The one-electron bond of charges 0.7 and 0.42, over all distances

In atomic units and in the continuum, h = −∇²/2 − 0.7/r₁ − 0.42/r₂ has the ground-state energy ε when its centres are fixed R apart. Bound E, the least value of ε + 0.294/R.

Final and intermediate bounds are rounded outwards (lower ones down, upper ones up), with their coefficients and those of P rounded in the safe direction. The gap comes from the printed bounds.

1. Local energies at a few distances. Put ξ = (r₁ + r₂)/R, η = (r₂ − r₁)/R, x = (1 − η)/2 and ψ = (ξ + c)^σ·e^(βη − pξ)P(x), with σ = 1.12R/(2p) − 1. Then hψ/ψ + 2p²/R² = (GP/P − f)/(2r₁r₂), where y = 1/(ξ + c),
f = σ[2pc + σ + 1 − 2(p(c² − 1) + cσ)y + (σ − 1)(c² − 1)y²] and GP = x(1 − x)(4(p² − β²)P + 4βP′ − P″) + (1 − 2x)((2β − 0.28R)P − P′).
By Barta's inequality, P > 0 and GP ≥ P·max f prove that h is at least −2p²/R². P comes from the power series, and a polynomial is nonnegative on [0, 1] if its coefficients' running sums are.
R = 1.2, p = 0.615: σ = 1.344/1.23 − 1 ≈ 0.092683, and c = 0.95 gives f ≤ 0.2096 − 0.0052y + 0.0082y² ≤ 0.2096 for 0 < y ≤ 1/1.95. With β = 0.2, P = 1 − 0.146x + 0.209x² + 0.016x³ has GP − 0.2096P = 0.0004 + 0.0013576x − 0.0009658x² + 0.3471979x³ − 0.3015577x⁴ − 0.0216464x⁵ ≥ 0. So R²ε ≥ −0.75645.
R = 1.7, p = 0.83: σ = 1.904/1.66 − 1 ≈ 0.14699, and c = 0.93 gives f ≤ 0.3956 − 0.0072y + 0.0170y² ≤ 0.3965 for 0 < y ≤ 1/1.93. With β = 0.2, P = 1 − 0.473x + 0.411x² − 0.065x³ + 0.049x⁴ has GP − 0.3965P = 0.0005 + 0.0026925x − 0.0024123x² + 0.0100949x³ + 0.0242619x⁴ + 0.1465464x⁵ − 0.1271844x⁶ ≥ 0. So R²ε ≥ −1.3778.
R = 2.3, p = 1.08: σ = 2.576/2.16 − 1 ≈ 0.19259, and c = 0.9 gives f ≤ 0.605 + 0.013y + 0.030y² ≤ 0.621 for 0 < y ≤ 1/1.9. With β = 0.5, P = 1 − 0.27x + 0.48x² + 0.08x³ + 0.12x⁴ has GP − 0.621P = 0.005 + 0.02515x + 0.029728x² − 0.01376x³ + 1.325x⁴ − 0.898816x⁵ − 0.439872x⁶ ≥ 0. So R²ε ≥ −2.3328.
R = 3.2, p = 1.42: σ = 3.584/2.84 − 1 ≈ 0.26197, and c = 0.9 gives f ≤ 1.001 + 0.018y + 0.037y² ≤ 1.021 for 0 < y ≤ 1/1.9. With β = 0.5, P = 1 − 0.92x + x² − 0.27x³ + 0.29x⁴ has GP − 1.021P = 0.003 + 0.02124x − 0.021592x² + 0.105542x³ + 0.556918x⁴ + 1.576416x⁵ − 2.049024x⁶ ≥ 0. So R²ε ≥ −4.0328.
R = 4.5, p = 1.88: σ = 5.04/3.76 − 1 ≈ 0.34043, and c = 0.9 gives f ≤ 1.609 + 0.035y + 0.043y² ≤ 1.640 for 0 < y ≤ 1/1.9. With β = 1, P = 1 − 0.9x + 1.01x² − 0.12x³ + 0.43x⁴ + 0.21x⁵ + 0.23x⁶ has GP − 1.640P = 0.0276x − 0.01844x² + 0.136016x³ + 0.005112x⁴ + 0.09028x⁵ + 8.231928x⁶ − 5.657648x⁷ − 2.331648x⁸ ≥ 0. So R²ε ≥ −7.0688.
R = 6.5, p = 2.59: σ = 7.28/5.18 − 1 ≈ 0.40541, and c = 0.9 gives f ≤ 2.460 + 0.104y + 0.046y² ≤ 2.528 for 0 < y ≤ 1/1.9. With β = 1.7, P = 1 − 0.95x + 1.16x² + 0.14x³ + 1.07x⁴ + 1.23x⁵ + 1.64x⁶ has GP − 2.528P = 0.002 + 0.013x + 0.05714x² + 0.066444x³ − 0.136608x⁴ + 0.232092x⁵ + 90.974064x⁶ − 65.832716x⁷ − 25.046736x⁸ ≥ 0. So R²ε ≥ −13.4162.

2. Between them. R²ε is concave, since in units of R the operator R²h is linear in R. So it lies above its chords, and for U = ε + 0.294/R:
R ≤ 0.96: the united atom gives R²ε ≥ −0.6272R², and U ≥ −0.3210.
0.96 to 1.2: R²ε ≥ 0.1357 − 0.7435R, so U ≥ 0.1357/R² − 0.4495/R ≥ −0.3210, with the minimum at R = 0.96.
1.2 to 1.7: R²ε ≥ 0.7347 − 1.2427R, so U ≥ 0.7347/R² − 0.9487/R ≥ −0.3063, with the minimum at R ≈ 1.55.
1.7 to 2.3: R²ε ≥ 1.3280 − 1.5917R, so U ≥ 1.3280/R² − 1.2977/R ≥ −0.3171, with the minimum at R ≈ 2.05.
2.3 to 3.2: R²ε ≥ 2.0116 − 1.8889R, so U ≥ 2.0116/R² − 1.5949/R ≥ −0.3162, with the minimum at R ≈ 2.52.
3.2 to 4.5: R²ε ≥ 3.4404 − 2.3354R, so U ≥ 3.4404/R² − 2.0414/R ≥ −0.3029, with the minimum at R ≈ 3.37.
4.5 to 6.5: R²ε ≥ 7.2128 − 3.1737R, so U ≥ 7.2128/R² − 2.8797/R ≥ −0.2875, with the minimum at R ≈ 5.01.
R ≥ 6.5: ε rises with R (Lieb and Simon), so U ≥ −13.4162/6.5² ≥ −0.3176.
The least of these gives E ≥ −0.321.

3. A trial state at R = 2.1. Take e^(−0.93ξ)Y with Y = 1 + 0.36η + 0.2η². The volume element is (ξ² − η²)dξ dη. So for charges Z₁ and Z₂ and a decay rate w in ξ, ⟨h⟩ = 2⟨w²(ξ² − 1) + (1 − η²)Y′²/Y² − R(Z₁ + Z₂)ξ − R(Z₁ − Z₂)η⟩/(R²⟨ξ² − η²⟩), with separate averages over ξ and η. The weight e^(−1.86ξ) on ξ > 1 gives ⟨ξ⟩ = 143/93 and ⟨ξ²⟩ = 22949/8649. Also
Y² = 1 + 0.72η + 0.5296η² + 0.144η³ + 0.04η⁴ and (1 − η²)Y′² = 0.1296 + 0.288η + 0.0304η² − 0.288η³ − 0.16η⁴.
The weight Y² has mean 2221/1875 on |η| < 1, and gives ⟨η⟩ = 504/2221, ⟨η²⟩ = 29201/77735 and ⟨(1 − η²)Y′²/Y²⟩ = 202/2221. So
⟨h⟩ ≈ 2(0.93²·1.65337 + 0.0909500 − 2.352·1.53763 − 0.588·0.226925)/(2.1²(2.65337 − 0.375648)), and ⟨h⟩ ≤ −0.4438. Hence E ≤ −0.4438 + 0.294/2.1 = −0.3038.

Result: −0.321 ≤ E ≤ −0.3038. The gap is 29.3% of the trial state's bond energy, 0.0588. Numerical separation gives −0.3040 (uncertified), 0.017 above the lower bound and 0.0002 below the upper. Against the separated limit −0.245, the bond is worth between 0.0588 and 0.076. The weakest stretches start at R = 0 and 0.96.